Particular solutions in a convex quadrilateral

The vertices are A(0, 0), B(4, 0), C(2, 2) and D(0, 1), anticlockwise. Enclose the lowest eigenvalues of the continuum −∇² with hard walls.

Bounds are rounded outwards (lower ones down, upper ones up), and the relative error ε is rounded up.

In polar coordinates about a corner, with θ = 0 on the next side and continuous across the polygon, write [ν] = J_ν(2.21r) sin νθ. If ν is a multiple of 180°/angle, this vanishes on both adjacent sides. The sum u of the terms below solves −∇²u = 2.21²u exactly, and is fitted to be small on the walls. Every fit starts from an accurate finite-element estimate of the level.

corner | angle | terms | r, θ at (1.8, 0.8) | value there
A | 90° | −0.12[2] − 0.23[4] + 0.14[6] | 1.970, 24.0° | −0.0932
B | 45° | 0.03[4] | 2.341, 25.0° | 0.0118
C | 108.43° | 2.42[1.660] − 0.65[3.320] + 1.25[4.980] | 1.217, 54.0° | 1.2010
D | 116.57° | 0.7[1.544] + 0.52[3.088] + 0.02[4.633] − 1.09[6.177] | 1.811, 83.7° | −0.1199

side | u at its midpoint, corner by corner | proved bound on its size along the side
AB | 0.21536 − 0.21543 = −0.00007 | 0.018
BC | 0.031 − 0.016 = 0.015 | 0.026
CD | 0.0022 + 0.0014 = 0.0036 | 0.016
DA | −0.004 + 0.024 = 0.020 | 0.025

On the disc of radius 0.8 about (1.8, 0.8), the angular mean of u is 0.9997 J₀(2.21r), whose square integrates to 0.9997²π×0.8²(J₀² + J₁²), with J₀ = 0.3586 and J₁ = 0.5808 at the rim. So ‖u‖ ≥ 0.967. Then ε = (wall maximum)√area/‖u‖ ≤ 0.026√5/0.967 ≤ 0.061, and Moler–Payne puts a level between 2.21²/(1 ± ε), in [4.60, 5.21]. It is λ₁, since finite elements prove λ₂ ≥ 8.86. Longer sums, with the wavenumber refitted, give:

terms | relative error ε | lower | upper | time
16 | 0.012 | 4.83 | 4.96 | 0.1 s
24 | 0.00023 | 4.8955 | 4.8978 | 0.2 s
32 | 3.5×10⁻⁶ | 4.896610 | 4.896645 | 0.2 s
40 | 3.3×10⁻⁷ | 4.8966260 | 4.8966294 | 0.3 s

With one corner left out and all 32 terms placed at the others, ε is 0.0047 without D (ν = 1.544), 0.0044 without C (ν = 1.660), 3.3×10⁻⁵ without B (ν = 4) and 2.2×10⁻⁵ without A (ν = 2).

Higher levels are enclosed in the same way, and numbered by finite-element bounds on their neighbours.

level | the one before ≤ | the next ≥ | ε, 40 terms | enclosure
2 | 4.90 | 12.8 | 2.5×10⁻⁶ | 8.930533 to 8.930578
3 | 8.94 | 15.7 | 7.1×10⁻⁶ | 13.02745 to 13.02765
4 | 13.1 | 18.6 | 1.4×10⁻⁵ | 15.94500 to 15.94546